Pairing of 14 active protons in the orbits above ¹³²Sn: quasi-spin bounds

Above a frozen core, the model keeps five levels (g7/2, d5/2, d3/2, h11/2, s1/2) at ε = 0, 1, 2.4, 2.8, 3 MeV, with room for Ω = 4, 3, 2, 6, 1 time-reversed pairs. All 14 protons are paired (seniority 0). With p_j pairs in level j, and S₊ = Σ S_j₊ creating a pair in any state,
H = 2 p₂ + 4.8 p₃ + 5.6 p₄ + 6 p₅ − G S₊S₋, G = 0.3 MeV.
Bound the lowest energy E in this sector.

Bounds are rounded outwards (lower ones down, upper ones up), and the terms that go into them to the safe side. Gaps come from the printed numbers, unless stated otherwise.

The levels are quasi-spins 2, 3/2, 1, 3, 1/2, with S_j₊S_j₋ = p_j(Ω_j − p_j + 1). The Fermi sea p = (4, 3, 0, 0, 0) gives E ≤ 6 − 0.3·(4·1 + 3·1) = 3.9. The total quasi-spin is ≤ 8, so its Casimir gives S₊S₋ ≤ 7·10 = 70 and E ≥ 6 − 0.3·70 = −15. The state φ that attains 70 fills each level to 7/16, and has energy (7/16)·55.2 − 21 ≤ 3.15.

Schur complement. The state φ draws 7 of 16 places without replacement, so its energy variance is (7·9/15)·[282.24/16 − (55.2/16)²] ≤ 24.098. Orthogonal to φ the quasi-spin is ≤ 7, so S₊S₋ ≤ 6·9 and H ≥ 6 − 0.3·54 = −10.2. The lower root of (3.15 − E)(−10.2 − E) = 24.098 gives E ≥ −11.82.

Cauchy–Schwarz. With weights w = 0.28, 0.23, 0.15, 0.28, 0.06 of sum 1, S₊S₋ ≤ Σ S_j₊S_j₋/w_j, so H ≥ Σ f_j(p_j) with convex f_j:
f₁ = −(0.3/0.28) p(5 − p), increments −4.29, −2.14, 0, 2.14
f₂ = 2 p − (0.3/0.23) p(4 − p), increments −1.91, 0.70, 3.30
f₃ = 4.8 p − (0.3/0.15) p(3 − p), increments 0.80, 4.80
f₄ = 5.6 p − (0.3/0.28) p(7 − p), increments −0.83, 1.31, 3.46, 5.60, 7.74, 9.89
f₅ = 6 p − (0.3/0.06) p(2 − p), increments 1.00
The 7 smallest increments end at 0.80 (next: 1.00) and give p = (3, 2, 1, 1, 0), so E ≥ −6.429 − 1.218 + 0.8 − 0.829 + 0 ≥ −7.68.

Barta. No off-diagonal element of H is positive, so E is at least the least local energy Hψ/ψ of any ψ > 0. With the amplitude Π x_j^p_j on each placement of the 7 pairs, Hψ/ψ = Σ 2ε_j p_j − G[7 + (Σ p_j/x_j)(Σ (Ω_j − p_j) x_j)]. For x = 1, 0.91, 0.43, 0.39, 0.37, the five lowest of the 105 fillings p and the highest are
(4, 3, 0, 0, 0): 6 − 0.3·(7 + 7.297·3.57) ≥ −3.92
(4, 0, 2, 1, 0): 15.2 − 0.3·(7 + 11.216·5.05) ≥ −3.90
(0, 0, 2, 4, 1): 38 − 0.3·(7 + 17.611·7.51) ≥ −3.78
(4, 0, 2, 0, 1): 15.6 − 0.3·(7 + 11.354·5.07) ≥ −3.77
(0, 0, 2, 5, 0): 37.6 − 0.3·(7 + 17.472·7.49) ≥ −3.76
(0, 3, 0, 3, 1): 28.8 − 0.3·(7 + 13.692·6.03) ≥ 1.93
So E ≥ −3.92.

Two-level pieces. Write H as a sum of four pieces, each with one step of the spectrum and a share of G, so that E is at least the sum of their minima. With q pairs above level k, a piece is tridiagonal in q, for two quasi-spins that Perron–Frobenius makes maximal.
k | piece | quasi-spins | q | lowest ≥
1 | 2 q − 0.084 S₊S₋ | 2, 6 | 3 to 7 | 2.466
2 | 2.8 q − 0.168 S₊S₋ | 7/2, 9/2 | 0 to 7 | −3.812
3 | 0.8 q − 0.045 S₊S₋ | 9/2, 7/2 | 0 to 7 | −1.581
4 | 0.4 q − 0.003 S₊S₋ | 15/2, 1/2 | 0 to 1 | −0.191
Piece 1 has diagonal (3.144, 4.472, 6.136, 8.136, 10.472) and off-diagonal −0.084·(12, √240, √252, √168). Shifted by −2.466, its pivots are 0.678, 0.507, 0.332, 0.320, 4.3 > 0.
Piece 2 has diagonal (−1.176, −0.728, 0.392, 2.184, 4.648, 7.784, 11.592, 16.072) and off-diagonal −0.168·(√63, √192, √315, √384, √375, √288, √147). Shifted by 3.812, its pivots are 2.64, 2.41, 1.95, 1.45, 0.976, 0.757, 4.67, 19 > 0.
Piece 4 has diagonal (−0.189, 0.217) and off-diagonal −0.003·(√63). Shifted by 0.191, its pivots are 0.00200, 0.12 > 0.
Summing all four, E ≥ −3.12.

The projected BCS state (S₁₊ + 0.66 S₂₊ + 0.34 S₃₊ + 0.29 S₄₊ + 0.27 S₅₊)⁷|0⟩/7! has a squared norm of about 2.72, the t⁷ coefficient of (1 + t)⁴ (1 + 0.4356 t)³ (1 + 0.1156 t)² (1 + 0.0841 t)⁶ (1 + 0.0729 t). It has ⟨p⟩ ≈ 3.18, 1.84, 0.543, 1.26, 0.186 and, from unrounded values, Σ 2ε_j⟨p_j⟩ ≤ 14.4425 and ⟨S₊S₋⟩ ≥ 54.2826, so E ≤ 14.4425 − 0.3·54.2826 ≤ −1.842. Barta's least and greatest local energies Hψ/ψ for a converged ψ > 0 (105 components, 20 ms) give −1.863 ≤ E ≤ −1.862, with ⟨p⟩ ≈ 3.20, 1.85, 0.536, 1.24, 0.181. That upper bound is a gain of 5.762 MeV on the sea, of which this projected state misses 0.35%.

The column G = 0.3 gives the gap from each lower bound above to −1.862, as a share of that gain. The other two use their own gains, and retuned, unrounded bounds.
method | G = 0.075 | G = 0.3 | G = 1.2 | time
Casimir | 4176% | 228% | 29% | <1 ms
Schur | 4284% | 173% | 5.4% | <1 ms
Cauchy–Schwarz | 622% | 101% | 50% | 60 ms
Barta | 398% | 36% | 1.3% | 30 ms
two-level pieces | 92% | 22% | 0.67% | 70 ms